Bounds on the magnetization of the Emery model on the Cu₂O₃ ladder

Spin-½ holes move on an infinite one-dimensional lattice with sites A, B, C, D and E in each cell. A and B are copper, and the rest oxygen. Each cell's bonds, with the far end's cell offset in brackets, are of three types:
  α (Cu–O): A–C, B–D, C–A(1), D–B(1), with t = 1
  β (Cu–O): A–E, B–E, with t = 1
  γ (O–O): C–E, D–E, C–E(1), D–E(1), with t = 0.5
Coordination numbers are 3 for A and B, 4 for C and D, and 6 for E.

  H = −Σ_bonds t T_ij + Σ_sites [U d_i + ε n_i],

with T_ij = Σ_σ (c†_iσ c_jσ + h.c.), n_i = n_i↑ + n_i↓ and d_i = n_i↑ n_i↓. Here U = 10, ε = 0 on A and B; U = 3, ε = 4 on C, D and E. There are n = 2/5 holes per site, or 2 per cell. Let m be twice the total Sᶻ per site, and e(m) the lowest energy per site at that m. How large can m be in a ground state, with and without a field term −b m?

Bounds are rounded outwards (lower ones down, upper ones up), the lines' intercepts down and trial values Φ up. Percentages come from the printed numbers, and the percentage of saturation is rounded up.

Lower bounds come from Anderson's argument. In a symmetry-averaged state equivalent terms have equal means, so one cell of H − μ Σ n_i − 2bSᶻ has the same mean as any cluster operator h with the same total coefficient for each type of term. That mean is at least the lowest level of h over all particle numbers. The equivalent sites are A ~ B and C ~ D. The coefficients are optimized on the sites C0 A1 C1 E1, and then on A0 B0 C0 D0 E0 A1 B1 E1, in 5 s a point. Sites are named by position, so B1 is site B of cell 1. Upper bounds are from matrix-product states of bond dimension up to 56. The gap between the two is given relative to the energy 0.3127 that the lowest trial state gains over uncorrelated sites, filled at random so as to minimize just the on-site terms. These have energy 0.

At m = 2/15, with sites numbered from 1 as listed, the coefficients on four sites, at μ = 0.73 and b = 0, round to
  h = −4(T_12 + T_23)/2 − 2 T_24 − 2(T_14 + T_34)/2 + 20 d_2 + 6(d_1 + d_3)/2 + 3 d_4 + 6.54(n_1 + n_3)/2 + 3.27 n_4 − 1.46 n_2.
With 0, 1, 2, … holes the lowest levels are about 0.00, −3.627, −3.625, 0.03, 4.97, 10.91, 18.21, 26.33, 45.70. The proved minimum gives e ≥ [−3.6273 + 0.73 × 2]/5 ≥ −0.4335. A separate certificate, not shown, has less rounded coefficients, and its own minimum over all particle numbers gives −0.4334.

At m = 4/15, the coefficients on four sites, at μ = 1.02 and b = 0.18, round to
  h = −4(T_12 + T_23)/2 − 2 T_24 − 2(T_14 + T_34)/2 + 20 d_2 + 6(d_1 + d_3)/2 + 3 d_4 + 5.96(n_1 + n_3)/2 + 2.98 n_4 − 2.04 n_2 − 0.72 Sᶻ_2 − 0.72(Sᶻ_1 + Sᶻ_3)/2 − 0.36 Sᶻ_4.
The levels are about 0.00, −4.440, −4.441, −1.25, 3.45, 8.96, 16.09, 23.64, 42.80. The proved minimum gives e ≥ [−4.4414 + 1.02 × 2 + 0.18 × 4/3]/5 ≥ −0.4323. A separate certificate with less rounded coefficients gives −0.4322.

The table's other lower bounds, including all those on 8 sites, come from separate certificates that are not shown. Unless stated otherwise, what follows uses the better lower bound in each row. Full polarization is m = 2/5. Each certificate holds at every m, as a line of slope b below e(m).
m | lower bound, 4 sites | lower bound, 8 sites | upper bound | gap | the better bound's line
0 | −0.4334 | −0.3437 | −0.3127 | 9.9% | −0.3437
2/15 | −0.4334 | −0.3353 | −0.3082 | 8.7% | −0.3463 + 0.082m
1/5 | −0.4334 | −0.3288 | −0.3041 | 7.9% | −0.3586 + 0.149m
4/15 | −0.4322 | −0.3182 | −0.2981 | 6.4% | −0.3636 + 0.17m
2/5 | −0.2955 | −0.2955 | −0.2821 | 4.3% | –
At full polarization any large enough b will do, so no line is listed.

Without a field, no line may lie above a trial energy at the ground state's m. Here the state with m = 0 reaches −0.3127, so m ≤ (−0.3127 + 0.3636)/0.17 ≤ 0.30. That is 75% of saturation at most. By convexity and spin reversal e(0) is the minimum, so full polarization costs at least −0.2955 + 0.3127 = 0.0172 and at most −0.2821 + 0.3437 = 0.0616 per site. To beat the state with m = 2/15, saturation needs b ≥ (−0.2955 + 0.3082)/(4/15) ≥ 0.047.

In a field, m minimizes e − bm. A line a + sm and a trial value Φ of e − bm then require a + (s − b)m ≤ Φ.
  At b = 0.04 the state with m = 2/15 reaches −0.3135, so m ≤ (−0.3135 + 0.3636)/(0.17 − 0.04) ≤ 0.39.
  At b = 0.06, 0.1 or 0.14 the table's lines give no useful limit on m.

Convexity also brackets the field that holds a given m between chords (lower limits under 0.01 are left out):
  m = 2/15: b ≤ (−0.2821 + 0.3353)/(4/15) ≤ 0.20
  m = 1/5: b ≤ (−0.2821 + 0.3288)/0.2 ≤ 0.24
  m = 4/15: b ≤ (−0.2821 + 0.3182)/(2/15) ≤ 0.28